Periodic minorants for the fluxonium potential 0.125φ² + 6 cos φ − 0.6 cos 2φ

A Josephson junction shunted by an inductor, at half a flux quantum, has H = 4n² + V in units of its charging energy, with V = 0.125φ² + 6 cos φ − 0.6 cos 2φ. Here n = −i d/dφ, and φ runs over the whole line. Bound the two lowest levels, E₀ and E₁.

Bounds, including those on π² and E₁ − E₀, are rounded outwards (lower ones down, upper ones up). Gaps come from the printed numbers.

Replacing the cosines by −6.6 leaves an oscillator of frequency √2, so E₀ ≥ −5.90 and E₁ ≥ −4.48. To do better, take a whole number M, put z = cos(φ/M), and keep the first J of the positive terms in φ² = M²[2(1 − z) + (1/3)(1 − z)² + (4/45)(1 − z)³ + …], for |φ| ≤ πM. Neumann cuts at ±πM only lower the levels, so in each parity the lesser of the inner level and the least V outside is a lower bound. With M = 3, V > 4.425 outside, as π² > 9.8, and J = 1 gives V ≥ −19.2z⁶ + 28.8z⁴ + 24z³ − 10.8z² − 20.25z + 2.85 inside. The inner problem's lowest even and odd states ψ have the sign of a factor G, so μₜ = ∫zᵗGψ dφ are moments of a positive measure (Handy and Bessis). Write (H − E)Gh(z) = GR, with primes for d/dz. Then ∫GRψ dφ = 0 is their recursion.
For E₀, with G = 1 and μ₀ = 1:
  R = ((4/9)z² − 4/9)h″ + (4/9)zh′ + (−19.2z⁶ + 28.8z⁴ + 24z³ − 10.8z² − 20.25z + 2.85 − E)h
  −19.2μₜ₊₆ + 28.8μₜ₊₄ + 24μₜ₊₃ − 10.8μₜ₊₂ − 20.25μₜ₊₁ + [(1/180)(80t² + 513) − E]μₜ − (4/9)t(t − 1)μₜ₋₂ = 0
  μ₆ = (57 − 20E − 405μ₁ − 216μ₂ + 480μ₃ + 576μ₄)/384
  μ₇ = (593μ₁ − 180Eμ₁ − 3645μ₂ − 1944μ₃ + 4320μ₄ + 5184μ₅)/3456
  μ₈ = (1219 − 540E − 10935μ₁ − 4166μ₂ − 360Eμ₂ + 5670μ₃ + 11664μ₄ + 8640μ₅)/6912
At E = −2.4,
  h = z⁶ − 1.7z⁴ − 0.4z³ + 0.75z² + 0.29z + 0.128
  h′ = 6z⁵ − 6.8z³ − 1.2z² + 1.5z + 0.29
  h″ = 30z⁴ − 20.4z² − 2.4z + 1.5
  R = −19.2z¹² + 61.44z¹⁰ + 31.68z⁹ − 74.16z⁸ − 78.138z⁷ + 49.1524z⁶ + 65.097z⁵ − (1066537/45000)z⁴ − 18.9475z³ + 7.0826z² + (2269/18000)z + 2/375
R is positive for −1 < z < 1, with minimum 0.0048 at z ≈ −0.00861. As h > 0 too, the local energy E + R/h exceeds E, and E₀ > −2.4 (Barta).
For E₁, with G = sin(φ/6) and μ₀ = 1:
  R = ((4/9)z² − 4/9)h″ + ((8/9)z + 4/9)h′ + (−19.2z⁶ + 28.8z⁴ + 24z³ − 10.8z² − 20.25z + 533/180 − E)h
  −19.2μₜ₊₆ + 28.8μₜ₊₄ + 24μₜ₊₃ − 10.8μₜ₊₂ − 20.25μₜ₊₁ + [(1/180)(80t² + 80t + 533) − E]μₜ + (4/9)tμₜ₋₁ − (4/9)t(t − 1)μₜ₋₂ = 0
  μ₆ = (533 − 180E − 3645μ₁ − 1944μ₂ + 4320μ₃ + 5184μ₄)/3456
  μ₇ = (80 + 693μ₁ − 180Eμ₁ − 3645μ₂ − 1944μ₃ + 4320μ₄ + 5184μ₅)/3456
  μ₈ = (1279 − 540E − 10615μ₁ − 3806μ₂ − 360Eμ₂ + 5670μ₃ + 11664μ₄ + 8640μ₅)/6912
At E = −2.4,
  h = z⁶ − z⁵ − z⁴ + 0.2z³ + 0.63z² + 0.25z + 0.086
  h′ = 6z⁵ − 5z⁴ − 4z³ + 0.6z² + 1.26z + 0.25
  h″ = 30z⁴ − 20z³ − 12z² + 1.2z + 1.26
  R = −19.2z¹² + 19.2z¹¹ + 48z¹⁰ − 8.64z⁹ − 75.696z⁸ − 32.49z⁷ + (859169/11250)z⁶ + (5486/225)z⁵ − (181028/5625)z⁴ − 4.1435z³ + 4.6662z² − (457/3000)z + 73/6000
R is positive for −1 < z < 1, with minimum 0.0091 at z ≈ 0.528. Also h > 0, so E₁ > −2.4.

The table has the best bounds found for other M and J too, each with an exactly checked h. Diagonalization guides the choice of M, E and the highest moment, and the times leave out the lower orders run first. The gap is from E₀'s lower bound to its best upper bound, which is given below, relative to E₁ − E₀ ≈ 0.0394.

M | J | highest moment in either parity | E₀ ≥ | E₁ ≥ | gap | seconds
3 | 1 | 24 | −1.88 | −1.84 | 3.4 | 0.5
3 | 2 | 24 | −1.772 | −1.733 | 0.62 | 0.6
4 | 1 | 32 | −1.820 | −1.782 | 1.8 | 1
4 | 3 | 40 | −1.7487 | −1.7094 | 0.031 | 2
5 | 4 | 48 | −1.747528 | −1.708174 | 0.0011 | 5
6 | 8 | 56 | −1.747486681 | −1.70813067 | 2.3×10⁻⁶ | 9

For M = 4 and J = 3 the potential is (−3456z⁸ + 6912z⁶ − 2160z⁴ − 8z³ − 1242z² − 264z + 461)/45. Moments up to z⁸, z¹², z¹⁶, z²⁰, z²⁴, z³² and z⁴⁰ give E₀ ≥ −5.5, −3.5, −2.13, −1.805, −1.7539, −1.7488 and −1.7487.

From above, a Gaussian of variance v, and φ times it, have the energies
  1/v + 0.125v + 6 exp(−0.5v) − 0.6 exp(−2v)
  3/v + 0.375v + 6(1 − v) exp(−0.5v) − 0.6(1 − 4v) exp(−2v)

oscillator states of each parity | v | E₀ ≤ | E₁ ≤
1 | 6 | 1.22 | 1.26
4 | 1.4 | −1.728 | −1.671
12 | 0.8 | −1.7474855 | −1.70812999
45 | 1 | −1.747486592 | −1.70813052

So the best bounds put the transition energy E₁ − E₀ in [0.039355922, 0.039356161].